Cutting heptafulvene into fragments: lower bounds in the Hubbard model

The molecule is C₈H₈, with the SMILES C=C1C=CC=CC=C1. Its eight carbons, numbered in that order, have one π orbital each, and the eight bonds are 1–2–…–8 and 2–8. The Hamiltonian is H = −t Σ hᵢⱼ + U Σ nᵢ↑nᵢ↓, where hᵢⱼ = Σσ (c†ᵢσ cⱼσ + h.c.) hops along a bond. Here t = 1 and U = 4, so energies are in units of t.

We bound E₀, the lowest energy of this finite lattice model with eight π electrons, using interacting pieces of at most seven atoms.

Bounds are rounded outwards (lower ones down, upper ones up). Gaps and percentages come from the printed numbers.

From above, the best determinant found, which breaks spin symmetry with |n↑ − n↓| up to 0.85, gives −3.396 and a Lanczos vector of spin 0 over 4900 determinants gives E₀ ≤ −4.498, with a hopping energy of −7.63. For a lower bound, put xᵢ = nᵢ − 1 and qᵢ = xᵢ²/2. Since Σxᵢ = 0, the on-site terms equal 4Σqᵢ, and any multiple μΣxᵢ can be subtracted. If H is cut into pieces, E₀ is at least the sum of their lowest eigenvalues, each taken over all electron numbers N and spins S (Anderson's bound).

Start with the heptagons with linking pieces. A linking piece is a bond that those rings miss, with its neighbours if that makes at most six. Each term is shared equally among those of the two pieces that contain it. Here μ = 0.

piece | how many | N, S | energy ≥
−h₁₂ − (1/2)(h₂₃ + h₂₈) + 4q₁ + 2(q₂ + q₃ + q₈) | 1 | 4, 1 | −1.2632
−(1/2)(h₂₃ + h₂₈) − (h₃₄ + h₄₅ + h₅₆ + h₆₇ + h₇₈) + 2(q₂ + q₃ + q₈) + 4(q₄ + q₅ + q₆ + q₇) | 1 | 7, 1/2 | −3.6953

So E₀ ≥ −1.2632 − 3.6953 = −4.9585. The pieces' ground states disagree: ⟨h₂₃⟩ is 0.56 in {2, 3, 4, 5, 6, 7, 8} but 0.61 in {1, 2, 3, 8} (the symmetry-averaged trial state has 0.63), and ⟨q₃⟩ is 0.031 in {1, 2, 3, 8} but 0.121 in {2, 3, 4, 5, 6, 7, 8} (the trial state has 0.097). Moving a little of a term to the piece where it contributes the higher energy raises the sum.

The next table tunes the shares, then adds a free-electron piece that spans the whole graph (its minimum is −Σ|one-electron levels|), and then lets overlapping pieces trade terms Sᵢ·Sⱼ, xᵢxⱼ and longer hops that cancel in the sum. Each entry has its own tuned μ. A piece that lies inside a larger one is dropped.

pieces | how many | atoms in each | equal | tuned | free piece | trades | gap/hopping energy | seconds
bonds | 8 | 2 | −9.918 | −9.889 | −7.947 | −7.947 | 45% | 1.0
stars (an atom and its neighbours) | 7 | 3–4 | −6.167 | −5.458 | −5.458 | −5.427 | 12% | 1.6
connected triples | 9 | 3 | −6.468 | −5.860 | −5.856 | −5.822 | 17% | 1.7
heptagons with linking pieces | 2 | 4–7 | −4.959 | −4.578 | −4.578 | −4.556 | 0.76% | 79
connected sets of four | 10 | 4 | −6.339 | −5.229 | −5.229 | −4.946 | 5.9% | 3.4
bonds with all their neighbours | 7 | 4–5 | −6.021 | −5.155 | −5.155 | −4.883 | 5.0% | 3.1

For the heptagons with linking pieces, the three steps remove 83%, 0% and 5% of the equal shares' gap.

Here is a whole certificate on the heptagons with linking pieces, with the shares from the column “trades” rounded. Here μ = 0.18. One piece is left with no terms. A piece's slack is its mean in the trial state less its bound.

piece | copies | N, S | energy ≥ | slack
−h₁₂ − 0.46(h₂₃ + h₂₈) − 0.02h₃₈ + 4q₁ + 4.12q₂ + 0.08(q₃ + q₈) − 0.18x₁ − 0.14x₂ − 0.02(x₃ + x₈) + 0.12(x₂x₃ + x₂x₈) − 0.12x₃x₈ + 0.01(S₂·S₃ + S₂·S₈) + 0.1S₃·S₈ | 1 | 6, 0 | −1.102 | 0.041
−0.54(h₂₃ + h₂₈) − (h₃₄ + h₄₅ + h₅₆ + h₆₇ + h₇₈) + 0.02h₃₈ − 0.12q₂ + 3.92(q₃ + q₈) + 4(q₄ + q₅ + q₆ + q₇) − 0.04x₂ − 0.16(x₃ + x₈) − 0.18(x₄ + x₅ + x₆ + x₇) − 0.12(x₂x₃ + x₂x₈) + 0.12x₃x₈ − 0.01(S₂·S₃ + S₂·S₈) − 0.1S₃·S₈ | 1 | 8, 0 | −3.458 | 0.021

So E₀ ≥ −1.102 − 3.458 = −4.560. The slacks add up to 0.062, which is this certificate's gap, and 66% of that lies in the piece on {1, 2, 3, 8}. The best entry in the table of all the cuts gives −4.556 ≤ E₀ ≤ −4.498.